Exactly solvable pieces for the spin-1/2 Heisenberg model on the bilayer kagome lattice, J = (1, 1/2)

Spins 1/2 sit on the infinite bilayer kagome lattice. Its 2D cell has six sites (A1 to A6), and A2(0,1) is A2 shifted by (0,1) cells. Each cell's 15 bonds form two symmetry classes:
class 1, J₁ = 1: A1–A2, A1–A2(0,1), A1–A3, A1–A3(−1,1), A2–A3, A2–A3(−1,0), A4–A5, A4–A5(−1,1), A4–A6, A4–A6(0,1), A5–A6, A5–A6(1,0) (in a layer, making separate nets)
class 2, J₂ = 1/2: A1–A4, A2–A6, A3–A5 (rungs, making dimers)
H = Σ J Sᵢ·Sⱼ counts each bond once, with ħ = 1. Bound the ground-state energy per site, e.

Decimal bounds are rounded outwards (lower ones down, upper ones up). Gaps and percentages come from the printed numbers.

Let cₖ be the mean of ⟨S·S⟩ over class k. The classes have 2 and 1/2 bonds per site, so e = 2c₁ + (1/4)c₂. An operator inequality on a small piece, averaged over its symmetry copies, constrains c₁ and c₂ in any state. Minimizing e under such constraints gives a lower bound. A piece's sites are numbered as listed, and a sum of spins shares its letter with its quantum number.

Single bonds allow −3/4 ≤ c₁, c₂ ≤ 1/4, so e ≥ −27/16, with the optimum c = (−3/4, −3/4).

Stars.
(a) On the four-arm star {A1, A2, A3, A2(0,1), A3(−1,1)}, K = S₂+S₃+S₄+S₅ and T = S₁+K give S₁·K = (1/2)T(T+1) − (1/2)K(K+1) − 3/8, with minimum −3/2 at (K, T) = (2, 3/2) (next −1 at (1, 1/2), then 0 at (0, 1/2)). Its four bonds of class 1 give 4c₁ ≥ −3/2, which the last optimum's −3 violates.
(b) On the five-arm star {A1, A2, A3, A4, A2(0,1), A3(−1,1)}, K = S₂+…+S₆ and T = S₁+K give S₁·K = (1/2)T(T+1) − (1/2)K(K+1) − 3/8, with minimum −7/4 at (K, T) = (5/2, 2) (next −5/4 at (3/2, 1), then −3/4 at (1/2, 0)). Its bonds 1–2, 1–3, 1–5, 1–6 (class 1) and 1–4 (class 2) give 4c₁ + c₂ ≥ −7/4, which the last optimum's −15/4 violates.
By (a) and (b), e = (1/4)(4c₁) + (1/4)(4c₁ + c₂) ≥ −3/8 − 7/16 = −13/16, now at c = (−3/8, −1/4).

Simplices.
(c) On the triangle {A1, A2, A3}, T = S₁+S₂+S₃ gives S₁·S₂ + S₁·S₃ + S₂·S₃ = (1/2)T(T+1) − 9/8, with minimum −3/4 at T = 1/2 (next 3/4 at 3/2). Its three bonds of class 1 give 3c₁ ≥ −3/4, which the last optimum's −9/8 violates.
By (b) and (c), e = (1/4)(4c₁ + c₂) + (1/3)(3c₁) ≥ −7/16 − 1/4 = −11/16, now at c = (−1/4, −3/4).

Complete multipartite pieces.
(d) On the square {A1, A5, A3, A4} (opposite corners first), K = S₁+S₂, L = S₃+S₄ and T = K+L give K·L = (1/2)T(T+1) − (1/2)L(L+1) − (1/2)K(K+1), with minimum −2 at (K, L, T) = (1, 1, 0) (next −1 at (1, 1, 1)). Its bonds 1–3, 2–4 (class 1) and 1–4, 2–3 (class 2) give 2c₁ + 2c₂ ≥ −2, which the last optimum's −2 just meets.
They gain nothing, as c = (−1/4, −3/4) still satisfies the one inequality kept for these pieces.

Pieces with weighted inner bonds.
(e) On the 6-site piece {A1, A4, A2, A3, A2(0,1), A3(−1,1)}, K = S₃+S₄, L = S₅+S₆, M = S₂+K+L and T = S₁+M give 2S₁·M + S₅·S₆ + S₃·S₄ = T(T+1) − M(M+1) + (1/2)L(L+1) + (1/2)K(K+1) − 9/4, with minimum −3 at (K, L, M, T) = (0, 0, 1/2, 0), (0, 1, 3/2, 1) and (1, 1, 5/2, 2) (next −2 at (0, 1, 1/2, 0) and (1, 1, 3/2, 1)), up to swapping like groups of sites. Its bonds 1–3, 1–4, 1–5, 1–6, 3–4, 5–6 (class 1) and 1–2 (class 2), counted with their weights, give 10c₁ + 2c₂ ≥ −3, which the last optimum's −4 violates.
By (c) and (e), e = (1/4)(3c₁) + (1/8)(10c₁ + 2c₂) ≥ −3/16 − 3/8 = −9/16, now at c = (−1/4, −1/4).

Trial states give upper bounds.
Point the spins in a plane, with A1 at 0°, A2 at 120°, A3 at 240°, A4 at 180°, A5 at 60°, A6 at 300° in every cell. Then c₁ = (1/4)cos 120° and c₂ = (1/4)cos 180°, so e ≤ −5/16 = −0.3125.
Put A3, A4 and A6 down and A1, A2 and A5 up in every cell. Then 8 of 12 and 3 of 3 bonds are antiparallel, so c = (−1/12, −1/4) and e ≤ −11/48 < −0.2291.
On each antiparallel bond, with i up and j down, now apply exp(−2iθ SˣᵢSʸⱼ), and write s = sin θ, u = cos θ. These gates commute, and a partner of spin S shortens a site's mean spin by u^(2S). Summing 2S over a site's partners gives m = 3 (A1, A2, A4, A6) and 5 (A3, A5). With g = uᵐ⁻¹, a gated bond's ⟨S·S⟩ is multiplied by gᵢgⱼ + s(gᵢ + gⱼ), and any other's by u^(2S) for each partner that its ends don't share:
  c₁ = (1/12)u⁴ − (1/6)u⁶ − (1/6)su² − (1/6)su⁴
  c₂ = −(1/6)u⁴ − (1/12)u⁸ − (1/3)su² − (1/6)su⁴
At s = 0.34, c ≈ (−0.14455, −0.32590) and e ≤ −0.3705.
Or isolate the bonds {A1, A2} and {A4, A6} and the bond {A3, A5}, repeated in every cell. Rotation-averaged ground states make all other bonds vanish. So e ≤ (−2 × 3/4 − 3/8)/6 = −5/16 = −0.3125.

Each row keeps the pieces above it, except in the last column. Gaps run from the exact fractions above to the −0.3705 of the gated state, relative to its magnitude.
pieces added | inequalities kept for these pieces (the strongest for each left side) | e ≥ | gap | e ≥ from these and single bonds
single bonds | 4 | −1.6875 | 355% | −1.6875
stars | 5 | −0.8125 | 119% | −0.8125
simplices | 1 | −0.6875 | 86% | −0.6875
complete multipartite pieces | 1 | −0.6875 | 86% | −1.5625
pieces with weighted inner bonds | 8 | −0.5625 | 52% | −0.5625
The last column also rests on:
  6c₁ ≥ −3/2, from weights 1 (1–2, 1–3, 1–4, 1–5, 2–3, 4–5) on the bow tie {A1, A2, A3, A2(0,1), A3(−1,1)}
  for simplices, e = (1/4)c₂ + (2/3)(3c₁) ≥ −3/16 − 1/2 = −11/16
  for complete multipartite pieces, e = (7/4)c₁ + (1/8)(2c₁ + 2c₂) ≥ −21/16 − 1/4 = −25/16
  for pieces with weighted inner bonds, e = (1/8)(6c₁) + (1/8)(10c₁ + 2c₂) ≥ −3/16 − 3/8 = −9/16
Of the inequalities kept in all rows together, nine aren't printed above, as no bound in the table needs them.

So −0.5625 ≤ e ≤ −0.3705. The gated state leaves slack 0.3164 in (c) and 0.9027 in (e). Multiplied by 1/4 and 1/8, that is 41% and 59% of the gap of 0.1920. With e ≤ −0.3705, single bonds and the lettered inequalities force −0.250 ≤ c₁ ≤ −0.091.

Varying J₂ alone needs no new inequality. The bound is then a broken line:
J₂ | optimal c | e ≥
0 to 4/5 | (−1/4, −1/4) | −1/2 − (1/8)J₂
4/5 to 2 | (−3/20, −3/4) | −3/10 − (3/8)J₂